A sum of squares for spinless fermions on a tree of six sites

The c are fermion operators, and n = c†c. There are N particles. Enclose the lowest eigenvalue E₀ of
  (a) H = 3n₁n₂ − n₂n₃ − n₃n₄ − n₃n₅ − n₃n₆ − (c†₁c₂ + 2c†₂c₃ + c†₃c₄ + c†₃c₅ + c†₃c₆ + h.c.); N = 4
  (b) H = 2n₁n₂ − 2n₂n₃ + 2n₃n₄ + 2n₃n₅ + 2n₃n₆ − (3c†₁c₂ + c†₂c₃ + c†₃c₄ + c†₃c₅ + c†₃c₆ + h.c.); N = 4

Bounds are rounded outwards (lower ones down, upper ones up). Unless stated otherwise, percentages come from the rounded numbers as printed.

(a) The aim is to write the energy as a constant plus squares A†A, whose means cannot be negative. H is unchanged by complex conjugation and the site permutations (4 5 6) and (4 5). Average the ground state over the group that these generate, and write ≃ between operators that then have equal means. Then H ≃ −2c†₁c₂ − 4c†₂c₃ − 6c†₃c₄ + 3n₁n₂ − n₂n₃ − 3n₃n₄. Take
  A₁ = 8c₁ − 7c₂ + 4c₃
    A₁†A₁ = 64n₁ + 49n₂ + 16n₃ − (56c†₁c₂ − 32c†₁c₃ + 28c†₂c₃ + h.c.) ≃ 64n₁ + 49n₂ + 16n₃ − 112c†₁c₂ + 64c†₁c₃ − 56c†₂c₃
  A₂ = c†₁ + 3c†₂ − n₁c†₂ − 3n₃c†₆
    A₂†A₂ = 10 − 6n₁ − 9n₂ + 9n₃ + 5n₁n₂ − 9n₃n₆ − (2c†₁c₂ − 3n₃c†₁c₆ − 9n₃c†₂c₆ + 3n₁n₃c†₂c₆ + h.c.) ≃ 10 − 6n₁ − 9n₂ + 9n₃ − 4c†₁c₂ + 5n₁n₂ − 9n₃n₄ + 6n₃c†₁c₄ + 18n₃c†₂c₄ − 6n₁n₃c†₂c₄
  A₃ = c†₁ + 3c†₂ + 10c†₃ − n₁c†₂ + 8n₃c†₆
    A₃†A₃ = 110 − 6n₁ − 9n₂ − 36n₃ + 5n₁n₂ − 64n₃n₆ − (2c†₁c₂ + 10c†₁c₃ + 30c†₂c₃ + 80c†₃c₆ − 10n₁c†₂c₃ + 8n₃c†₁c₆ + 24n₃c†₂c₆ − 8n₁n₃c†₂c₆ + h.c.) ≃ 110 − 6n₁ − 9n₂ − 36n₃ − 4c†₁c₂ − 20c†₁c₃ − 60c†₂c₃ − 160c†₃c₄ + 5n₁n₂ − 64n₃n₄ + 20n₁c†₂c₃ − 16n₃c†₁c₄ − 48n₃c†₂c₄ + 16n₁n₃c†₂c₄
  A₄ = c†₃ − n₅c†₃
    A₄†A₄ = 1 − n₃ − n₅ + n₃n₅ ≃ 1 − n₃ − n₄ + n₃n₄
  A₅ = 7n₂ − 6c†₂c₃ + 5n₁n₂ − 5n₂n₃
    A₅†A₅ = 49n₂ + 36n₃ + 95n₁n₂ − 81n₂n₃ − 50n₁n₂n₃ − (42c†₂c₃ + 30n₁c†₂c₃ + h.c.) ≃ 49n₂ + 36n₃ − 84c†₂c₃ + 95n₁n₂ − 81n₂n₃ − 60n₁c†₂c₃ − 50n₁n₂n₃
  (Σn − 4) ≃ −4 + n₁ + n₂ + n₃ + 3n₄, whose mean is 0
Let W = A₁†A₁ + 8A₂†A₂ + 3A₃†A₃ + 24A₄†A₄ + A₅†A₅ + 8(Σn − 4), and compare it with the energy term by term:
operator | coefficient in W | in 80H
c†₁c₂ | −112 + 8·(−4) + 3·(−4) = −156 | −160
c†₂c₃ | −56 + 3·(−60) − 84 = −320 | −320
c†₃c₄ | 3·(−160) = −480 | −480
n₁n₂ | 8·5 + 3·5 + 95 = 150 | 240
n₂n₃ | −81 | −80
n₃n₄ | 8·(−9) + 3·(−64) + 24 = −240 | −240
n₁ | 64 + 8·(−6) + 3·(−6) + 8 = 6 | 0
c†₁c₃ | 64 + 3·(−20) = 4 | 0
n₂ | 49 + 8·(−9) + 3·(−9) + 49 + 8 = 7 | 0
n₃ | 16 + 8·9 + 3·(−36) + 24·(−1) + 36 + 8 = 0 | 0
n₃c†₁c₄ | 8·6 + 3·(−16) = 0 | 0
n₃c†₂c₄ | 8·18 + 3·(−48) = 0 | 0
n₁n₃c†₂c₄ | 8·(−6) + 3·16 = 0 | 0
n₁c†₂c₃ | 3·20 − 60 = 0 | 0
n₄ | 24·(−1) + 8·3 = 0 | 0
n₁n₂n₃ | −50 | 0
1 | 8·10 + 3·110 + 24 + 8·(−4) = 402 | 0
So 80H ≃ W − 402 − 6n₁ − 7n₂ − 4c†₁c₂ − 4c†₁c₃ + 90n₁n₂ + n₂n₃ + 50n₁n₂n₃. As ⟨W⟩ ≥ 0 and products of n's have means in [0, 1] and the other terms in [−½, ½], E₀ ≥ (−402 − 6 − 7 − 2 − 2)/80 = −5.2375.

For an upper bound, take the state (unnormalized; a ket lists its sites' occupations, and its own creation operators stand in the order of those sites):
  |110110⟩ − |110101⟩ + |110011⟩ + 3|101110⟩ − 3|101101⟩ + 3|101011⟩ + 3|100111⟩ + 4|011110⟩ − 4|011101⟩ + 4|011011⟩ + 5|010111⟩ + 5|001111⟩ on sites 1, 2, 3, 4, 5 and 6, with ⟨c†₁c₂⟩ = 51/137, ⟨c†₂c₃⟩ = 34/137, ⟨c†₃c₄⟩ = ⟨c†₃c₅⟩ = ⟨c†₃c₆⟩ = 29/137, ⟨n₁n₂⟩ = 3/137, ⟨n₂n₃⟩ = 48/137, ⟨n₃n₄⟩ = ⟨n₃n₅⟩ = ⟨n₃n₆⟩ = 75/137
This gives −2·(51/137) − 4·(34/137) − 6·(29/137) = −412/137 from the hopping and 3·(3/137) − 48/137 − 3·(75/137) = −264/137 from the interaction. So ⟨H⟩ = −676/137 ≤ −4.9343.

Hence −5.2375 ≤ E₀ ≤ −4.9343, a gap of 10% of the energy that the trial state gains by hopping (3.007). Numerically (uncertified) E₀ ≈ −4.9492, so the lower bound has 95% of the slack. Of the unrounded lower bound's slack in the ground state, in shares rounded to add up, the squares in turn hold 20%, 8%, 10%, under 1%, 13%, and the leftover terms 49%.

(b) Average as before. Then H ≃ −6c†₁c₂ − 2c†₂c₃ − 6c†₃c₄ + 2n₁n₂ − 2n₂n₃ + 6n₃n₄. Take
  A₁ = 3c₂ − 17c₃ + 4c₄ + 4c₅ + 4c₆ + 6n₂c₃
    A₁†A₁ = 9n₂ + 289n₃ + 16n₄ + 16n₅ + 16n₆ − 168n₂n₃ − (51c†₂c₃ − 12c†₂c₄ − 12c†₂c₅ − 12c†₂c₆ + 68c†₃c₄ + 68c†₃c₅ + 68c†₃c₆ − 16c†₄c₅ − 16c†₄c₆ − 16c†₅c₆ − 24n₂c†₃c₄ − 24n₂c†₃c₅ − 24n₂c†₃c₆ + h.c.) ≃ 9n₂ + 289n₃ + 48n₄ − 102c†₂c₃ + 72c†₂c₄ − 408c†₃c₄ + 96c†₄c₅ − 168n₂n₃ + 144n₂c†₃c₄
  A₂ = 8c†₁ + 9c†₂
    A₂†A₂ = 145 − 64n₁ − 81n₂ − (72c†₁c₂ + h.c.) ≃ 145 − 64n₁ − 81n₂ − 144c†₁c₂
  A₃ = c†₂ + c†₃ + 2c†₄ + 4c†₅ + 2n₂c†₃
    A₃†A₃ = 22 + 7n₂ − n₃ − 4n₄ − 16n₅ − 8n₂n₃ − (3c†₂c₃ + 2c†₂c₄ + 4c†₂c₅ + 2c†₃c₄ + 4c†₃c₅ + 8c†₄c₅ + 4n₂c†₃c₄ + 8n₂c†₃c₅ + h.c.) ≃ 22 + 7n₂ − n₃ − 20n₄ − 6c†₂c₃ − 12c†₂c₄ − 12c†₃c₄ − 16c†₄c₅ − 8n₂n₃ − 24n₂c†₃c₄
  A₄ = c†₃c†₄ (a Q condition, as squares of pairs c†c† are called)
    A₄†A₄ = 1 − n₃ − n₄ + n₃n₄
  (Σn − 4) ≃ −4 + n₁ + n₂ + n₃ + 3n₄, whose mean is 0
Let W = A₁†A₁ + 3A₂†A₂ + 6A₃†A₃ + 480A₄†A₄ + 192(Σn − 4):
operator | in W | in 80H
c†₁c₂ | 3·(−144) = −432 | −480
c†₂c₃ | −102 + 6·(−6) = −138 | −160
c†₃c₄ | −408 + 6·(−12) = −480 | −480
n₁n₂ | 0 | 160
n₂n₃ | −168 + 6·(−8) = −216 | −160
n₃n₄ | 480 | 480
n₂ | 9 + 3·(−81) + 6·7 + 192 = 0 | 0
c†₂c₄ | 72 + 6·(−12) = 0 | 0
n₃ | 289 + 6·(−1) + 480·(−1) + 192 = −5 | 0
n₄ | 48 + 6·(−20) + 480·(−1) + 192·3 = 24 | 0
c†₄c₅ | 96 + 6·(−16) = 0 | 0
n₂c†₃c₄ | 144 + 6·(−24) = 0 | 0
n₁ | 3·(−64) + 192 = 0 | 0
1 | 3·145 + 6·22 + 480 + 192·(−4) = 279 | 0
So 80H ≃ W − 279 + 5n₃ − 24n₄ − 48c†₁c₂ − 22c†₂c₃ + 160n₁n₂ + 56n₂n₃. Thus E₀ ≥ (−279 − 24 − 24 − 11)/80 = −4.225.

For an upper bound, take the state:
  2|101110⟩ − 2|101101⟩ + 2|101011⟩ + 7|100111⟩ + 2|011110⟩ − 2|011101⟩ + 2|011011⟩ + 7|010111⟩ + |001111⟩ on sites 1, 2, 3, 4, 5 and 6, with ⟨c†₁c₂⟩ = 61/123, ⟨c†₂c₃⟩ = 7/123, ⟨c†₃c₄⟩ = ⟨c†₃c₅⟩ = ⟨c†₃c₆⟩ = 28/123, ⟨n₁n₂⟩ = 0, ⟨n₂n₃⟩ = 4/41, ⟨n₃n₄⟩ = ⟨n₃n₅⟩ = ⟨n₃n₆⟩ = 17/123
This gives −6·(61/123) − 2·(7/123) − 6·(28/123) = −548/123 from the hopping and −2·(4/41) + 6·(17/123) = 26/41 from the interaction. So ⟨H⟩ = −470/123 ≤ −3.8211.

Hence −4.225 ≤ E₀ ≤ −3.8211, a gap of 9.1% of the energy that the trial state gains by hopping (4.455). Numerically E₀ ≈ −3.8652, so the lower bound has 89% of the slack. The squares hold 6%, 9%, 18%, 1%, and the leftover terms 66%.